Testing whether energies add for a cosh-type well on the line

(a) A particle on the line has H = −d²/dx² + V with V = (1/4) cosh²x − sech⁴x (ħ²/2m = 1). E₀ is its lowest energy. The ground state has no node, so work among even states. Put y = sech²x ∈ (0, 1], so that y′ = −2y tanh x, tanh²x = 1 − y and V = 1/(4y) − y². Let e₁ and e₂ be the corresponding energies with V replaced by V₁ = −y² and by V₂ = 1/(4y). Prove or refute the claim E₀ ≥ e₁ + e₂.
(b) As in (a), with V = cosh²x − sech⁴x (which becomes 1/y − y²), V₁ = 1/y and V₂ = −y².
(c) As in (a), with V = 2 cosh²x − sech⁴x (which becomes 2/y − y²) and V₂ = 2/y.

Bounds are rounded outwards (lower ones down, upper ones up). Percentages and bounds on e₁ + e₂ come from the rounded numbers as printed.

(a) Adding the two Hamiltonians counts the kinetic energy twice, so the claim is not automatic. For real W(x), integrating ‖ψ′ + Wψ‖² by parts gives H = A†A + U, with A = d/dx + W and U = V + W′ − W². As A†A ≥ 0, H ≥ inf U, and a number lies under U if the difference can be written with no negative term.

For V₁. With W = (a + by) tanh x, U = −a² + (a² − 2ab + a − 2b)y + (2ab − b² + 3b − 1)y² + b²y³, and inf U is largest near a = 0.506 and b = 0.241. For W = (1/2 + y/4) tanh x,
  W′ = 3y²/4 and W² = 1/4 − 3y²/16 − y³/16
  U = −1/4 − y²/16 + y³/16
  U + 7/27 = 1/108 − y²/16 + y³/16 = (y − 2/3)²(1/48 + y/16) ≥ 0
so e₁ ≥ −7/27 > −0.26.

For V₂. With W = (a + by + ky²) tanh x, U = 1/(4y) − a² + (a² − 2ab + a − 2b)y + (2ab − 2ak − b² + 3b − 4k)y² + (2ak + b² − 2bk + 5k)y³ + (2bk − k²)y⁴ + k²y⁵, and inf U is largest near a = 1.31, b = −1.31 and k = 0.631. For W = (13/10 − 13y/10 + 3y²/5) tanh x,
  W′ = 39y/10 − 63y²/10 + 3y³ and W² = 169/100 − 507y/100 + 663y²/100 − 481y³/100 + 48y⁴/25 − 9y⁵/25
  U = 1/(4y) − 169/100 + 897y/100 − 1293y²/100 + 781y³/100 − 48y⁴/25 + 9y⁵/25
  y(U − 83/100) = 1/4 − 63y/25 + 897y²/100 − 1293y³/100 + 781y⁴/100 − 48y⁵/25 + 9y⁶/25 = (y − 1/4)²[(y − 11/12)²[(9/25)(y − 3/2)² + 8211/2600] + (867/1300)(y − 361/408)²] + (919/102400 − 17y/2560) ≥ 0
so e₂ ≥ 83/100 = 0.83.

For V. The state ψ = (sech x)^a has ⟨yⁿ⁺¹⟩/⟨yⁿ⟩ = 2(a + n)/(2a + 2n + 1), and kinetic energy a²/(2a + 1). So ⟨H⟩ = a²/(2a + 1) + (2a − 1)/(8(a − 1)) − 4a(a + 1)/((2a + 1)(2a + 3)), which has a minimum near a = 1.61, and a = 3/2 gives E₀ ≤ 9/16 + 1/2 − 5/8 = 7/16 < 0.44.

So E₀ ≤ 0.44 < 0.57 ≤ e₁ + e₂, and the claim is false. Numerically (uncertified) e₁ ≈ −0.254, e₂ ≈ 0.941 and E₀ ≈ 0.370, so the sum is off by 28% of the zero-point energy (1.12).

(b) For V₁. With W = (a + by) tanh x, U = 1/y − a² + (a² − 2ab + a − 2b)y + (2ab − b² + 3b)y² + b²y³, and inf U is largest near a = 1.78 and b = −0.718. For W = (7/4 − 11y/16) tanh x,
  W′ = 25y/8 − 33y²/16 and W² = 49/16 − 175y/32 + 737y²/256 − 121y³/256
  U = 1/y − 49/16 + 275y/32 − 1265y²/256 + 121y³/256
  y(U − 263/128) = 1 − 655y/128 + 275y²/32 − 1265y³/256 + 121y⁴/256 = (y − 1/2)²[(1 − y)(1023/256 − 121y/256) + 1/256] + 7y²/1024 ≥ 0
so e₁ ≥ 263/128 > 2.054.

For V₂. With W = a tanh x, U = −a² + (a² + a)y − y², and inf U is largest near a = 0.618. For W = (5/8) tanh x,
  W′ = 5y/8 and W² = 25/64 − 25y/64
  U = −25/64 + 65y/64 − y²
  U + 25/64 = 65y/64 − y² = y(65/64 − y) ≥ 0
so e₂ ≥ −25/64 > −0.391.

For V. The state ψ = (sech x)^a has ⟨yⁿ⁺¹⟩/⟨yⁿ⟩ = 2(a + n)/(2a + 2n + 1), and kinetic energy a²/(2a + 1). So ⟨H⟩ = a²/(2a + 1) + (2a − 1)/(2(a − 1)) − 4a(a + 1)/((2a + 1)(2a + 3)), which has a minimum near a = 2.13, and a = 2 gives E₀ ≤ 4/5 + 3/2 − 24/35 = 113/70 < 1.615.

So E₀ ≤ 1.615 < 1.663 ≤ e₁ + e₂, and the claim is false. Numerically (uncertified) e₁ ≈ 2.2114, e₂ ≈ −0.2540 and E₀ ≈ 1.5525, so the sum is off by 26% of the zero-point energy.

(c) For V₁. With W = a tanh x, U = −a² + (a² + a)y − y², and inf U is largest near a = 0.618. For W = (3/5) tanh x,
  W′ = 3y/5 and W² = 9/25 − 9y/25
  U = −9/25 + 24y/25 − y²
  U + 2/5 = 1/25 + 24y/25 − y² = (1 − y)(1/25 + y) ≥ 0
so e₁ ≥ −2/5 = −0.4.

For V₂. With W = (a + by) tanh x, U = 2/y − a² + (a² − 2ab + a − 2b)y + (2ab − b² + 3b)y² + b²y³, and inf U is largest near a = 2.43 and b = −0.935. For W = (7/3 − 5y/6) tanh x,
  W′ = 4y − 5y²/2 and W² = 49/9 − 28y/3 + 55y²/12 − 25y³/36
  U = 2/y − 49/9 + 40y/3 − 85y²/12 + 25y³/36
  y(U − 125/36) = 2 − 107y/12 + 40y²/3 − 85y³/12 + 25y⁴/36 = (y − 3/5)²(1 − y)(50/9 − 25y/36) + y²/36 ≥ 0
so e₂ ≥ 125/36 > 3.472.

For V. The state ψ = (sech x)^a has ⟨yⁿ⁺¹⟩/⟨yⁿ⟩ = 2(a + n)/(2a + 2n + 1), and kinetic energy a²/(2a + 1). So ⟨H⟩ = a²/(2a + 1) + (2a − 1)/(a − 1) − 4a(a + 1)/((2a + 1)(2a + 3)), which has a minimum near a = 2.55, and a = 3 gives E₀ ≤ 9/7 + 5/2 − 16/21 = 127/42 < 3.024.

So E₀ ≤ 3.024 < 3.072 ≤ e₁ + e₂, and the claim is false. Numerically (uncertified) e₁ ≈ −0.2540, e₂ ≈ 3.6338 and E₀ ≈ 2.9285, so the sum is off by 23% of the zero-point energy (1.93).